Ground-state positivity for a multi-spin Ising model in a transverse field on a graph of six sites and nine bonds

Each site has a spin ½ with Pauli matrices X, Y, Z, and a string is a product of these. Without a trial state, bound ⟨O⟩ from below in every ground state, for
  (a) H = −4Z₁Z₂Z₃Z₅ − 3Z₁Z₂Z₄ − 3Z₁Z₃Z₄ − 3Z₂Z₄Z₅ − 3Z₃Z₄Z₅ − X₁ − 4X₂ − 4X₃ − X₄ − 2X₅ − X₆
    O = X₃
  (b) H = −Z₁Z₂Z₃Z₅ + Z₁Z₂Z₄ + Z₁Z₃Z₄ + Z₂Z₄Z₅ + Z₃Z₄Z₅ − X₁ − 2X₂ − 2X₃ − X₄ − X₅ − 2X₆
    O = X₃

Lower bounds are rounded down. Percentages come from the rounded numbers as printed.

(a) No operator A can lower a ground state's energy E₀, so ⟨A†[H, A]⟩ = ⟨A†(H − E₀)A⟩ ≥ 0. Write Re for the Hermitian part. Squares have nonnegative means in any state. Take
  A₁ = 5Z₃ − 2iY₃
    [H, A₁] = 16Z₁Z₂X₃Z₅ + 12Z₁X₃Z₄ + 12X₃Z₄Z₅ + 40iY₃ − 16Z₃
    Re(A₁†[H, A₁]) = −160 + 32Z₁Z₂Z₃Z₅ + 24Z₁Z₃Z₄ + 24Z₃Z₄Z₅ + 232X₃
  A₂ = 10Z₃ − 5iY₃ − 4Z₁Z₂Z₅ − 3Z₁Z₄ − 3Z₄Z₅
    A₂†A₂ = 159 − 100X₃ − 80Z₁Z₂Z₃Z₅ − 60Z₁Z₃Z₄ − 60Z₃Z₄Z₅ + 24Z₂Z₄Z₅ + 24Z₁Z₂Z₄ + 18Z₁Z₅
Let W = 5Re(A₁†[H, A₁]) + 2A₂†A₂, and compare it with O term by term:
operator | coefficient in W | in 960·O
X₃ | 5·232 + 2·(−100) = 960 | 960
Z₁Z₂Z₃Z₅ | 5·32 + 2·(−80) = 0 | 0
Z₁Z₃Z₄ | 5·24 + 2·(−60) = 0 | 0
Z₃Z₄Z₅ | 5·24 + 2·(−60) = 0 | 0
Z₂Z₄Z₅ | 2·24 = 48 | 0
Z₁Z₂Z₄ | 2·24 = 48 | 0
Z₁Z₅ | 2·18 = 36 | 0
1 | 5·(−160) + 2·159 = −482 | 0
So 960·O = W + 482 − 48Z₂Z₄Z₅ − 48Z₁Z₂Z₄ − 36Z₁Z₅. As ⟨W⟩ ≥ 0 and no string's mean exceeds 1 in size, ⟨O⟩ ≥ (482 − 48 − 48 − 36)/960 = 35/96 ≥ 0.3645.

Numerically (uncertified) the mean is 0.486, of which the bound proves 75%.

(b) Take
  A₁ = 2Z₃ − iY₃
    [H, A₁] = 2Z₁Z₂X₃Z₅ − 2Z₁X₃Z₄ − 2X₃Z₄Z₅ + 8iY₃ − 4Z₃
    Re(A₁†[H, A₁]) = −16 + 2Z₁Z₂Z₃Z₅ − 2Z₁Z₃Z₄ − 2Z₃Z₄Z₅ + 20X₃
  A₂ = 2 + 2Z₁Z₃Z₄ − iZ₁Y₃Z₄
    A₂†A₂ = 9 + 8Z₁Z₃Z₄ − 4X₃
Let W = 5Re(A₁†[H, A₁]) + A₂†A₂:
operator | in W | in 96·O
X₃ | 5·20 − 4 = 96 | 96
Z₁Z₂Z₃Z₅ | 5·2 = 10 | 0
Z₁Z₃Z₄ | 5·(−2) + 8 = −2 | 0
Z₃Z₄Z₅ | 5·(−2) = −10 | 0
1 | 5·(−16) + 9 = −71 | 0
So 96·O = W + 71 − 10Z₁Z₂Z₃Z₅ + 2Z₁Z₃Z₄ + 10Z₃Z₄Z₅. Thus ⟨O⟩ ≥ (71 − 10 − 2 − 10)/96 = 49/96 ≥ 0.5104.

Numerically the mean is 0.845, of which the bound proves 60%.